Bounds on ground-state correlations in the Hubbard model on the plaquette ladder at n = 1

Spin-½ electrons move on an infinite one-dimensional lattice with sites A, B, C and D in each cell. Each cell's bonds, with the far end's cell offset in brackets, are of three types:
  α (in plaquettes): A–B, C–D, with t = 1
  β (in plaquettes): A–C, B–D, with t = 1
  γ (between plaquettes): B–A(1), D–C(1), with t = 0.7
Each site has three bonds.

  H = −Σ_bonds t T_ij + Σ_sites (U/2) q_i²,

with T_ij = Σ_σ (c†_iσ c_jσ + h.c.) and q_i = n_i − 1. Here U = 16. There is n = 1 electron per site, and e is the ground-state energy per site. What can be proved about ⟨q(A0)²⟩ and ⟨T(A0,B0)⟩ and about other local means, in any ground state averaged over the translations and point symmetries of H? Sites are named by position, so B1 is site B of cell 1.

Bounds and proved ranges are rounded outwards (lower ends down, upper ends up), and a tiny safety margin can shift even round values. Percentages and ratios come from the printed numbers.

Averaging also over spin rotations and the particle–hole symmetry changes none of the means bounded here. The state's expectation values (moments) have the given density, and obey four more kinds of constraint. Minimizing and maximizing a mean over all symmetric moments that do so is a semidefinite program, whose dual certifies the range.

Positivity: ⟨O†O⟩ ≥ 0 for every O on one bond, and for all linear combinations of the following. Operators are taken from windows: those of radius 0 to 4, counted in bonds, around the sites B0 A1 hold 2, 6, 10, 14 and 18 sites. The largest supplies c_i; b_i. That of radius 1 supplies S_i; {n_i, n_i²}; c_i c_i; c†_i c_j; c_i c_j; q_i c_j; S_i c_j; c†_i c_j c_j; S_i S_j; S_i c_l; q_i c_l; S_i b_j. Here a pair i, j is a bond; l is two bonds from i; b_iσ = (2n_i,−σ − 1)c_iσ; S is the spin. Adjoints and all spin components are included. Positivity is also imposed for all O on the sites A0 B0 C0, B0 D0 A1 and A0 B0 A1. These involve 813 moments and give e ≥ −0.20800.

Energy: a ground state lies below every trial state. Uncorrelated sites, filled at random so as to minimize just the on-site terms, have energy 0. A Hartree–Fock state (local spins up to 0.49, hardly any net spin) gives e ≤ −0.15395. Matrix-product states of bond dimension 16, 40 and 100 give e ≤ −0.19670, −0.19965 and −0.19968. So the moments' energy is held below −0.19968.

Stationarity: ⟨[H, O]⟩ = 0 for every number-conserving O. A search among O of low degree gave 22 independent equations with no new moments, raising the bound to −0.20795. Examples follow. We write P_ij = c†_i↑ c†_i↓ c_j↓ c_j↑ + h.c., X_ij = Σ_σ (c†_iσ c_jσ + h.c.)(n_i,−σ − ½), Y_ij = Σ_σ (c†_iσ c_jσ + h.c.)(n_i,−σ − n_j,−σ)², S_ij = ½ c†_i σ c_j + h.c. (σ being the Pauli matrices) and R_kij = c†_k↑ c†_k↓ (c_i↓ c_j↑ + c_j↓ c_i↑) + h.c.
O = Σ_σ (n_i,−σ − ½) c†_iσ c_jσ − h.c., with i = C1, j = A1, gives after merging equivalent terms
  −1 + 2⟨q(A1)²⟩ − ⟨q(A1) q(C1)⟩ + 4⟨S(A1)·S(C1)⟩ + 2⟨P(A1,C1)⟩ + 8⟨Y(A1,C1)⟩ + ⟨X(A1,D1)⟩ + 0.7⟨X(B0,C1)⟩ − 0.5⟨q(C1) T(A1,D1)⟩ + 2⟨S(C1)·S(A1,D1)⟩ + ⟨R(C1,A1,D1)⟩ − 0.35⟨q(C1) T(D0,A1)⟩ + 1.4⟨S(C1)·S(D0,A1)⟩ + 0.7⟨R(C1,D0,A1)⟩ = 0.
From the best trial state's unrounded means these terms are about −1.00, 0.05, 0.01, −1.88, 0.02, 2.71, 0.02, 0.01, 0.01, 0.02, 0.02, 0.003, −0.0004 and 0.01, which cancel to two decimals. Without stationarity, the moments found at the lowest and highest ⟨q(A0)²⟩ make it −0.58 and 0.53.
O = Σ_σ (n_i,−σ − ½) c†_iσ c_jσ − h.c., with i = B0, j = A0, gives after merging equivalent terms
  −1 + 2⟨q(A0)²⟩ − ⟨q(A0) q(B0)⟩ + 4⟨S(A0)·S(B0)⟩ + 2⟨P(A0,B0)⟩ + 8⟨Y(A0,B0)⟩ + ⟨X(A0,D0)⟩ + 0.7⟨X(A0,A1)⟩ − 0.5⟨q(B0) T(A0,D0)⟩ + 2⟨S(B0)·S(A0,D0)⟩ + ⟨R(B0,A0,D0)⟩ − 0.35⟨q(B0) T(A0,A1)⟩ + 1.4⟨S(B0)·S(A0,A1)⟩ + 0.7⟨R(B0,A0,A1)⟩ = 0.
From the best trial state's unrounded means these terms are about −1.00000, 0.04664, 0.01007, −1.83044, 0.02014, 2.68360, 0.01993, 0.00086, 0.01008, 0.02418, 0.02016, 0.00336, −0.01529 and 0.00671, which cancel to five decimals. Without stationarity, the moments found at the lowest and highest ⟨q(A0)²⟩ make it −0.58 and 0.55.
O = Σ_σ (n_i,−σ − ½) c†_iσ c_jσ − h.c., with i = A1, j = B0, gives after merging equivalent terms
  −0.7 + 1.4⟨q(A0)²⟩ + ⟨X(A1,A0)⟩ − 0.7⟨q(B0) q(A1)⟩ + 2.8⟨S(B0)·S(A1)⟩ + 1.4⟨P(B0,A1)⟩ + 8⟨Y(B0,A1)⟩ + ⟨X(B0,C1)⟩ − 0.5⟨q(A1) T(B0,B1)⟩ + 2⟨S(A1)·S(B0,B1)⟩ + ⟨R(A1,B0,B1)⟩ − 0.5⟨q(A1) T(B0,C1)⟩ + 2⟨S(A1)·S(B0,C1)⟩ + ⟨R(A1,B0,C1)⟩ = 0.
From the best trial state's unrounded means these terms are about −0.700, 0.033, 0.007, 0.002, −0.408, 0.004, 1.046, 0.009, 0.005, −0.022, 0.010, 0.005, −0.001 and 0.010, which cancel to three decimals. Without stationarity, the moments found at the lowest and highest ⟨q(A0)²⟩ make it −0.29 and 0.35.

Stability: the state is a ground state of H − μN for some chemical potential μ, so ⟨O†[H − μN, O]⟩ ≥ 0. This is imposed for linear combinations of one-site operators from the window of radius 1. Particle–hole symmetry allows μ = 0, so they may add or remove particles. For Hermitian O it is the sum rule ⟨[O, [H, O]]⟩ ≥ 0:
  O = q(A1) gives ⟨T(A1,B1)⟩ + ⟨T(A1,C1)⟩ + 0.7⟨T(B0,A1)⟩ ≥ 0.

The table has the proved ranges as constraints are added, and then as some are weakened again.
constraints | ⟨q(A0)²⟩ | ⟨T(A0,B0)⟩ | seconds
single bonds and energy | 0.0015 to 0.2772 | −0.294 to 1.791 | 0.1
positivity and energy | 0.0160 to 0.0357 | 0.208 to 0.482 | 3
+ stationarity | 0.0226 to 0.0284 | 0.241 to 0.426 | 3
+ stability | 0.0226 to 0.0284 | 0.241 to 0.426 | 3
all four, with the mean-field ceiling −0.15395 | 0.0167 to 0.0386 | 0.048 to 0.486 | 3
no energy ceiling | 0.0000 to 0.0441 | −0.001 to 0.494 | 3
no energy ceiling and no stability | 0.0000 to 1.0000 | −1.020 to 1.018 | 2
For ⟨q(A0)²⟩, stationarity narrows the range by 71%. With no ceiling it is 7.6 times as wide, and there stability cuts 96% of the range. For ⟨T(A0,B0)⟩, stationarity narrows the range by 32%. With no ceiling it is 2.7 times as wide, and there stability cuts 76% of the range.

With all constraints, the proved ranges are these, beside uncertified values.
mean | bonds apart | proved range | best trial state | mean field
⟨q(A0)²⟩ | 0 | 0.0226 to 0.0284 | 0.0233 | 0.0188
⟨T(A0,B0)⟩ | 1 | 0.241 to 0.426 | 0.337 | 0.245
⟨T(B0,D0)⟩ | 1 | 0.232 to 0.421 | 0.341 | 0.244
⟨T(B0,A1)⟩ | 1 | 0.102 to 0.266 | 0.135 | 0.171
⟨S(A0)·S(B0)⟩ | 1 | −0.621 to −0.235 | −0.458 | −0.246
⟨S(B0)·S(D0)⟩ | 1 | −0.624 to −0.222 | −0.470 | −0.246
⟨S(B0)·S(A1)⟩ | 1 | −0.490 to −0.039 | −0.146 | −0.243
⟨S(B0)·S(C1)⟩ | 2 | −0.007 to 0.241 | 0.115 | 0.241
⟨S(A0)·S(D0)⟩ | 2 | 0.096 to 0.240 | 0.234 | 0.241
⟨q(A0) q(B0)⟩ | 1 | −0.0140 to −0.0058 | −0.0101 | −0.0075
⟨q(B0) q(D0)⟩ | 1 | −0.0136 to −0.0053 | −0.0101 | −0.0075
⟨q(B0) q(A1)⟩ | 1 | −0.0072 to −0.0011 | −0.0028 | −0.0037
⟨q(B0) q(C1)⟩ | 2 | −0.0047 to 0.0045 | −0.0001 | −0.0001
⟨q(A0) q(A1)⟩ | 2 | −0.006 to 0.006 | −0.00005 | −0.00001
⟨P(B0,D0)⟩ | 1 | 0.0059 to 0.0135 | 0.0101 | 0.0075
⟨P(A0,B0)⟩ | 1 | 0.0062 to 0.0138 | 0.0101 | 0.0075

The sign of the spin correlation is antiferromagnetic for ⟨S(A0)·S(B0)⟩, ⟨S(B0)·S(D0)⟩ and ⟨S(B0)·S(A1)⟩, and ferromagnetic for ⟨S(A0)·S(D0)⟩, and left open for ⟨S(B0)·S(C1)⟩. The ranges exclude the mean-field value of ⟨q(A0)²⟩ and ⟨S(A0)·S(D0)⟩. The energy itself is known to 4.1% of the 0.19968 gained over the uncorrelated sites: −0.20795 ≤ e ≤ −0.19968.